An infinite chain with unequal bonds of SnSi, with a cell of 10.7 bohr and model ions

The chain runs along x with period a = 10.7 bohr, and each cell holds Sn at (0, 0, 0) and Si at (0.4, 0, 0), given as (x/a, y, z) with y and z in bohr. The atoms are clamped model ions, with Z = 4, r_c = 1.1 for Sn, and Z = 4, r_c = 1 for Si. They repel as point charges, and attract an electron by −Z[erf(2r/r_c + 2) + erf(2r/r_c − 2)]/2r. Electrons, N = 8 per cell, move in all of three-dimensional space with kinetic energy p²/2 and repulsion 1/r (atomic units). Bound the ground-state energy per cell, e, in the limit of long periodic supercells. Then do the same for a second geometry (zigzag chain), with N = 8. That chain runs along x with period a = 8.1 bohr, and each cell holds Sn at (0, 1.2, 0) and Si at (1/2, −1.2, 0), given as (x/a, y, z) with y and z in bohr.

Bounds are rounded outwards (lower ones down, upper ones up). Gaps, percentages and bounds on energy differences come from the printed numbers.

From below. Replace the repulsion by erf(r/s)/r with s = 2.1, which is smaller and has a positive Fourier transform. Its energy then lies above its tangent at any reference charge (Onsager). Neutralize each ion by Gaussian clouds ∝ exp(−r²/w²), with the charges Sn 2.2 (w = 2.2) + 1.8 (w = 2.3); Si 4 (w = 2). The electrons become independent, and a cloud of charge q adds q erf(r/√(w² + s²))/r to its ion's potential, which makes it short-ranged:

r | 0.6 | 1 | 3 | 4 | 6
Sn | 0.79 | −0.18 | −0.22 | −0.066 | −0.0039
Si | 0.67 | −0.50 | −0.19 | −0.051 | −0.0023

The constants per cell are −N/(s√π) = −2.149 for the electrons' self-energy, −4.934 for the clouds', and 0.403 from the leftover repulsions Σqq′ erfc(d/√(w² + w′² + s²))/d between sites at distance d. They come from these pairs, at unrounded d:

pair | d | number per cell | energy
Sn–Si | 4.280 | 1 | 0.370
Sn–Si | 6.420 | 1 | 0.033
others | – | – | 0.0001

Neumann walls can only lower the levels, so cut space at a centred tube of cross-section 12 × 12. Outside it the potential exceeds −0.0062, so nothing there lies below the Fermi level, −0.115. Each screened ion's potential is negative from the walls on, so adding its mirror images lowers the potential inside and makes it periodic. Those bands are certified with 3115 cosine and plane waves, where a Schur complement for the others costs 0.0014, and on 14 k-points, where concavity in k costs 0.0018. With both allowances they sum to at least −1.958, and the occupied ones, with all but the farthest waves' part of that complement, are:

band | parity | near k = 0 | sampled range | electrons | energy
1 | even in y, even in z | −0.462 | −0.462 to −0.458 | 2 | −0.921
2 | even in y, even in z | −0.237 | −0.284 to −0.237 | 2 | −0.527
3 | even in y, even in z | −0.167 | −0.167 to −0.059 | 1.14 | −0.164
4 | odd in y, even in z | −0.124 | −0.124 to −0.112 | 1.43 | −0.172
5 | even in y, odd in z | −0.124 | −0.124 to −0.112 | 1.43 | −0.172
The energies total −1.956. Concavity, the farthest waves and rounding take off another 0.002.

From above. Take Bloch orbitals that vanish on the walls (2642 waves, periodic parts frozen around each of 5 k-points). Confining the electric field to the tube can only raise its energy (Thomson), which bounds the electrostatics by an Ewald sum over mirror images, whose cores only repel. The freezing damps exchange at separation r by no more than a factor 1 − (r/29)², and what lies beyond is negative and dropped.

trial state | kinetic | ions and Hartree ≤ | exchange ≤ | e ≤ | time
unpolarized | 2.274 | −7.490 | −1.671 | −6.88 | 4 s

The lower bound depends on the clouds as follows, each with its own s. The sums list the three constants in the order above, and gaps are relative to the trial state's exchange energy.

clouds | s | constants + bands | e ≥ | gap to −6.88, over 1.671 | time
points (w = 0) | 3 | −1.505 − 6.018 + 0.169 − 2.013 | −9.37 | 149% | 8 s
Sn 4 (w = 2.3); Si 4 (w = 2) | 2.1 | −2.149 − 4.894 + 0.417 − 2.013 | −8.64 | 105% | 8 s
Sn 2.2 (w = 2.2) + 1.8 (w = 2.3); Si 4 (w = 2) | 2.1 | −2.149 − 4.934 + 0.403 − 1.958 | −8.64 | 105% | 8 s

At fixed clouds, s trades two losses, measured here in the best trial state: the dropped repulsion erfc(r/s)/r, mirror images included, and the energy of the density's fluctuations about its mean.

s | dropped repulsion | fluctuations | constants + bands | e ≥
0.95 | 0.154 | 3.21 | −4.751 − 5.750 + 0.215 − 0.403 | −10.69
1.5 | 0.384 | 1.62 | −3.009 − 5.390 + 0.285 − 0.917 | −9.04
2.1 | 0.738 | 0.920 | −2.149 − 4.934 + 0.403 − 1.958 | −8.64
2.6 | 1.09 | 0.629 | −1.736 − 4.549 + 0.534 − 3.021 | −8.78
3.2 | 1.56 | 0.429 | −1.410 − 4.116 + 0.726 − 4.364 | −9.17

The walls can also be moved in. The spreads are the electrons' uncertified rms y and z.

tube | potential outside ≥ | e ≥ (Neumann) | spread | e ≤ (Dirichlet) | spread
7 × 7 | −0.23 | −9.18 | some at the floor | −6.30 | 1.31, 1.24
10 × 10 | −0.029 | −8.68 | 1.63, 1.63 | −6.82 | 1.52, 1.52
12 × 12 | −0.0062 | −8.64 | 1.59, 1.59 | −6.88 | 1.59, 1.59

So −8.64 ≤ e ≤ −6.88, a gap of 0.220 per electron. Per cell it is 105% of the trial exchange energy and 26% of the upper bound's size. Narrowing the tube to 7 × 7 costs 0.54 below and 0.58 above, and there the proved floor outside, which is not sharp, limits the Fermi level. At s = 2.1 the two losses make up 41.9% and 52.3% of the gap, and the band sum's allowances 0.2%, which leaves 5.6% for the rest.

The second chain. With s = 2.1 and the clouds Sn 2.2 (w = 2.2) + 1.8 (w = 2.3); Si 4 (w = 2), the pair terms include 0.472 from 2 Sn–Si at 4.708, 0.005 from 1 Sn–Sn at 8.100 and 0.002 from 1 Si–Si at 8.100. In a tube of 14 × 12, the floor outside is −0.0062 and the bands fill to −0.103:

band | parity | near k = 0 | sampled range | electrons | energy
1 | even in z | −0.475 | −0.475 to −0.424 | 2 | −0.908
2 | even in z | −0.237 | −0.378 to −0.237 | 2 | −0.621
3 | even in z | −0.202 | −0.202 to −0.133 | 2 | −0.343
4 | odd in z | −0.142 | −0.142 to −0.083 | 1.56 | −0.200
5 | even in z | −0.082 | −0.116 to −0.055 | 0.44 | −0.049
The energies total −2.121. Concavity, the farthest waves and rounding take off another 0.002.

trial state | kinetic | ions and Hartree ≤ | exchange ≤ | e ≤ | time
unpolarized | 2.343 | −7.562 | −1.753 | −6.97 | 2 s

clouds | s | constants + bands | e ≥ | gap to −6.97, over 1.753 | time
points (w = 0) | 2.9 | −1.556 − 6.226 + 0.148 − 1.874 | −9.51 | 145% | 4 s
Sn 4 (w = 2.2); Si 4 (w = 2) | 2.1 | −2.149 − 4.967 + 0.465 − 2.075 | −8.73 | 100% | 3 s
Sn 2.2 (w = 2.2) + 1.8 (w = 2.3); Si 4 (w = 2) | 2.1 | −2.149 − 4.934 + 0.479 − 2.123 | −8.73 | 100% | 3 s

s | dropped repulsion | fluctuations | constants + bands | e ≥
0.95 | 0.166 | 3.14 | −4.751 − 5.750 + 0.238 − 0.429 | −10.70
1.5 | 0.417 | 1.56 | −3.009 − 5.390 + 0.326 − 0.983 | −9.06
2.1 | 0.810 | 0.871 | −2.149 − 4.934 + 0.479 − 2.123 | −8.73
2.6 | 1.21 | 0.588 | −1.736 − 4.549 + 0.655 − 3.281 | −8.92
3.2 | 1.75 | 0.395 | −1.410 − 4.116 + 0.917 − 4.775 | −9.39

tube | potential outside ≥ | e ≥ (Neumann) | spread | e ≤ (Dirichlet) | spread
9 × 7 | −0.23 | −9.15 | some at the floor | −6.50 | 1.75, 1.28
12 × 10 | −0.030 | −8.76 | 1.89, 1.59 | −6.92 | 1.92, 1.48
14 × 12 | −0.0062 | −8.73 | 1.86, 1.57 | −6.97 | 1.96, 1.54

So −8.73 ≤ e ≤ −6.97, a gap of 0.220 per electron. Per formula unit, the second energy minus the first lies between −1.85 and 1.67, though the upper bounds alone differ by −0.09.